Order of two Bloch levels at Γ in a simple cubic lattice with space group P4̄3n

A particle in the infinite continuum has H = −∇² + V, with

V = 0.6 C₁ + 2 C₂
C₁ = cos 2x cos y − cos 2x cos z + cyclic
C₂ = sin 2x sin y sin z + cyclic

Lengths are in units of a/2π and energies of (2πħ/a)²/2m, for a cube of side a. Reciprocal vectors G = (h, j, l) have integer entries, and |G|² = h² + j² + l².

At Bloch vector k = (0, 0, 0), sector A is odd under (x, y, z) → (−y + π, −x + π, z + π), (−z + π, y + π, −x + π) and (y + π, x + π, z + π). Sector B is even under (x + π, −z + π, −y + π) and (z + π, −y + π, −x + π). Bound their lowest levels, E_A and E_B, and Δ = E_B − E_A. “+ cyclic” adds the two images, under x → y → z → x, of all the terms before it in its sum.

Bounds are rounded outwards (lower ones down, upper ones up), and each term in a sum's upper bound is rounded up. Percentages and bounds on Δ come from the printed numbers.

Term by term V ≥ −(0.6×6 + 2×3) = −9.6, and subdividing the cell proves V ≥ v = −3.9.

Sector A has symmetrized waves of kinetic energy 1, 3, 3, …, of which five are needed.

function | kinetic energy t | mean square
f₁ = cos x + cos y + cos z | 1 | 3/2
f₂ = sin x sin y sin z | 3 | 1/8
f₃ = sin 2x sin 2y sin z + cyclic | 9 | 3/8
f₄ = cos 3x cos y − cos 3x cos z + cyclic | 10 | 3/2
f₅ = sin 3x sin y sin z + cyclic | 11 | 3/8

C₁f₁ = (1/2) f₄
C₂f₁ = (3/2) f₂ + f₃ + (1/2) f₅
Vf₁ = 3 f₂ + 2 f₃ + 0.3 f₄ + f₅

So f₁ has energy θ = 1, and squared couplings (after normalization) w₂ = 3²/12 = 0.75, w₃ = 2²/4 = 1, w₄ = 0.3² = 0.09 and w₅ = 1²/4 = 0.25. Orthogonal to f₁, H ≥ t + v ≥ 3 − 3.9 = −0.9. By the Schur complement, any E below −0.9 with Σ w/(t + v − E) ≤ θ − E is a lower bound. At E = −1.27 the sum is 0.75/0.37 + 1/6.37 + 0.09/7.37 + 0.25/8.37 ≤ 2.028 + 0.157 + 0.013 + 0.030 = 2.228, and θ − E = 2.27, so E_A ≥ −1.27. Temple's inequality gives nothing from f₁, since −0.9, the bound on the sector's second level, doesn't exceed θ. V averages 0 in f₂, so f₁ + u f₂ has energy (1 + 0.5 u + 0.25 u²)/(1 + (1/12) u²), and u = −1.3 gives E_A ≤ 0.68.

Sector B starts at t = 0, 2, 4, …, of which three are needed.

function | t | mean square
g₁ = 1 | 0 | 1
g₂ = cos 2x cos y − cos 2x cos z + cyclic | 5 | 3/2
g₃ = sin 2x sin y sin z + cyclic | 6 | 3/8

C₁g₁ = g₂
C₂g₁ = g₃
Vg₁ = 0.6 g₂ + 2 g₃

Here θ = 0, and w₂ = 0.6²×(3/2) = 0.54 and w₃ = 2²×(3/8) = 1.5. E must stay below 2 − 3.9 = −1.9. At E = −1.91 the sum is 0.54/3.01 + 1.5/4.01 ≤ 0.180 + 0.375 = 0.555, and θ − E = 1.91, so E_B ≥ −1.91. Temple fails, as −1.9 ≤ θ. V averages 0 in g₃, so g₁ + u g₃ has energy (1.5 u + 2.25 u²)/(1 + 0.375 u²), and u = −0.32 gives E_B ≤ −0.24.

So far −2.59 ≤ Δ ≤ 1.03, which leaves the order open. Now let P project on a sector's n functions of least kinetic energy, listed above or not. Ritz's upper bound ignores the rest. Schur's lower bound keeps the couplings to them, but lowers V to −3.9 among them. Aronszajn's lowers W = V + 3.9 ≥ 0 to WP(PWP)⁻¹PW, and also bounds the second level, which Temple's inequality needs.

sector | n | Ritz (upper) | Schur | Aronszajn | Temple | (upper − best lower)/splitting | time
A | 1 | 1.00 | −1.27 | −1.08 | no bound | 250% | 5 ms
A | 3 | 0.68 | 0.25 | 0.33 | −2.96 | 42% | 4 ms
A | 7 | 0.519 | 0.451 | 0.454 | 0.296 | 7.8% | 5 ms
A | 16 | 0.4778 | 0.4753 | 0.4754 | 0.4591 | 0.29% | 5 ms
A | 39 | 0.475693 | 0.475681 | 0.475681 | 0.475534 | 0.0014% | 8 ms
B | 1 | 0.00 | −1.91 | −1.91 | no bound | 230% | 3 ms
B | 3 | 0.00 | −0.82 | −0.69 | −2.53 | 83% | 4 ms
B | 7 | −0.344 | −0.362 | −0.360 | −0.420 | 1.9% | 5 ms
B | 18 | −0.3542 | −0.3563 | −0.3563 | −0.3723 | 0.25% | 5 ms
B | 40 | −0.3559109 | −0.3559191 | −0.3559190 | −0.3560529 | 0.00097% | 8 ms

Hence −0.8316120 ≤ Δ ≤ −0.8315919, and B is lower. Among all the levels at this k (uncertified), E_A is band 5 and E_B is band 1.

First-order perturbation theory gives Δ = −1. Second order gives 1 − 0.75/2 − 1/8 − 0.09/9 − 0.25/10 ≈ 0.4650 for A, which is provably too low, by about 1.3% of |Δ|. For B it gives 0 − 0.54/5 − 1.5/6 ≈ −0.3580, which is provably too low, by about 0.25% of |Δ|.

Against E_A ≈ 0.4757, at n = 7 the Ritz value, 0.5183, is 0.0426 too high and the Schur bound, 0.4511, is 0.0246 too low. The omitted part of the state has mean kinetic energy 12 and mean potential 0.1 (uncertified), where the bound assumes −3.9. Giving every omitted function the least of their kinetic energies, 10, makes the Schur bound 0.4288, which multiplies its error by 1.9. Using the floor −9.6 instead makes the Schur bound 0.0342, which multiplies its error by 18.